Gap of a valence-bond solid of spin 3

An infinite chain repeats the sites A, B, of spins 3, 3. H = Σhᵢ has P(5) + P(6) on AB and P(3) + 2P(4) + P(5) + P(6) on BA, where P(J) projects two neighbours on total spin J. Bound the bulk gap Δ.

All bounds are rounded outwards (lower ones down, upper ones up). The percentage width comes from the printed bounds, as does the percentage after “at least”, which is rounded down.

The ground state Ω has n = 2, 4 spin-½ singlets on AB, BA, which caps J at 4, 2, and is unique by the AKLT argument. With x = Sᵢ·Sᵢ₊₁:
AB: J = 0, 1, 2, 3, 4, 5, 6 has x = −12, −11, −9, −6, −2, 3, 9, so h = −(x + 12)(x + 11)(x + 9)(x + 6)(x + 2)(5x − 48)/3742200
BA: J = 0, 1, 2, 3, 4, 5, 6 has x = −12, −11, −9, −6, −2, 3, 9, so h = −(x + 12)(x + 11)(x + 9)(28x³ − 454x² + 2337x − 5166)/3742200

Upper bounds. The single mode ΣuᵢSᵢᶻΩ is orthogonal to Ω. Sᵢᶻ raises a bond's total spin J by at most 1, so the bond costs K|uᵢ − uᵢ₊₁|², with K the product of the top J's probability, the mean squared matrix element and the first penalty. Correlations are ⟨SᵢᶻSⱼᶻ⟩ = (Sᵢ+1)(Sⱼ+1)/3 times −n/(n+2) for each bond between.
bond | J: probability | squared element | K | −n/(n+2)
AB | 0: 3/35, 1: 8/35, 2: 72/245, 3: 9/35, 4: 33/245 | 4 → 5: 10/9 | 22/147 | −1/2
BA | 0: 5/21, 1: 10/21, 2: 2/7 | 2 → 3: 2 | 4/7 | −2/3
For uᵢ = (−1)ⁱ a cell has energy 424/147 and squared norm 112/3, so Δ ≤ 53/686. Optimizing a plane wave that alters Ω's matrix-product tensors on 1, 2 sites (22, 160 parameters, 0.2 s) gives Δ ≤ 0.0673, 0.0443 at a phase per cell of 0. On 1 site, waves with Sᶻ = 0, 1, 2 give 0.0673, 0.0673, 0.203.

On three sites the penalized spins of the two bonds overlap by 6j symbols. The lowest sectors of h₁ + h₂ with several states in which both bonds can be penalized:
sites | total spin | bond spins | overlaps | least nonzero level
ABA | 2 | 5 × 3,4,5 | [[√77/21,1/7,1/42]] | (E − 1)(588E³ − 2352E² + 2813E − 946) = 0, E = 0.5670
ABA | 3 | 5,6 × 3,4,5,6 | [[√77/14,17√11/154,3/28,√143/924], [√91/42,3√13/154,√143/924,1/924]] | 0.2429
ABA | 4 | 5,6 × 3,4,5,6 | [[√455/42,13√429/462,23/84,√55/132], [√1001/66,√195/66,√55/132,1/132]] | 0.05234
ABA | 5 | 5,6 × 3,4,5,6 | [[0,2√11/11,1/2,√110/66], [√2002/66,3√10/22,√110/66,1/33]] | (E − 1)(8712E⁴ − 52272E³ + 105762E² − 84144E + 20839) = 0, E = 0.4491
ABA | 6 | 5,6 × 3,4,5,6 | [[−√14/6,1/√22,2/3,2√33/33], [√462/33,3√6/11,2√33/33,1/11]] | 1
ABA | 7 | 5,6 × 4,5,6 | [[−2√11/11,1/2,√187/22], [2√17/11,√187/22,5/22]] | (E − 2)(121E² − 484E + 372) = 0, E = (22 − 4√7)/11
BAB has the same least levels as ABA.
Over all sectors, listed or not, the nonzero levels are at least 0.0523 on ABA and BAB. As H² ≥ Σ(hᵢ + hᵢ₊₁)² − Σhᵢ², and h² is at most its largest weight times h, H² ≥ γH holds with γ, set by BA, equal to 0.0523 + 0.0523 − 2, which is not positive.

Lower bounds. Let εₘ be the least nonzero level of m consecutive terms with open ends. Terms more than 1 apart commute, so their products are ≥ 0, and ‖h‖ ≤ 2. Squaring the block and adding its translates, as Knabe did, then gives Δ ≥ (mεₘ − 2)/(m − 1), which no length below makes positive. More flexibly, a semidefinite program makes Σᵢⱼhᵢhⱼ/(m − |i − j|) − γΣhᵢ/m + Y⊗1 − 1⊗Y ≥ 0 on the block, where Y acts on the excited states of m − 1 terms, within each total spin. Over all translates Y cancels and only distant products are missing, so H² ≥ γH and Δ ≥ γ.
m | largest matrix | εₘ ≥ | its total spin and sites | unknowns in Y | γ | seconds
2 | 7 | 0.0523 | 4, ABA | 6 | fails (≈ −1.0) | 0.4
3 | 33 | 0.0463 | 1, BABA | 182 | fails (≈ −0.11) | 0.4
4 | 189 | 0.0479 | 4, ABABA | 5784 | 0.0267 | 53

What mattered at m = 4. Each version of that inequality is limited by a worst block state (uncertified), whose products at distance 0, 1, … add up to about the best γ, in units of its energy. With Y = 0 it has 17, 33, 33, 17% of its energy on successive terms (averaged over degenerate states), whereas Y forces equal shares, on average over where the block starts.
version | % of its energy in the leading parts of h | products by distance | γ
Y = 0 | AB(5): 45, BA(3): 35, BA(4): 10, AB(6): 8, the rest: 2 | 1.101, −1.519, 0.198, 0.005 | none
no products beyond distance 1 | AB(5): 41, BA(3): 29, AB(6): 14, BA(4): 14, the rest: 2 | 1.138, −1.504 | none
full | AB(5): 47, BA(3): 36, AB(6): 9, BA(4): 7, the rest: 1 | 1.0744, −1.2617, 0.2086, 0.0053 | 0.0267

So 0.0267 ≤ Δ ≤ 0.0443, a width of 40% of the upper bound. The bound from the best explicit u above is too high by at least 74%.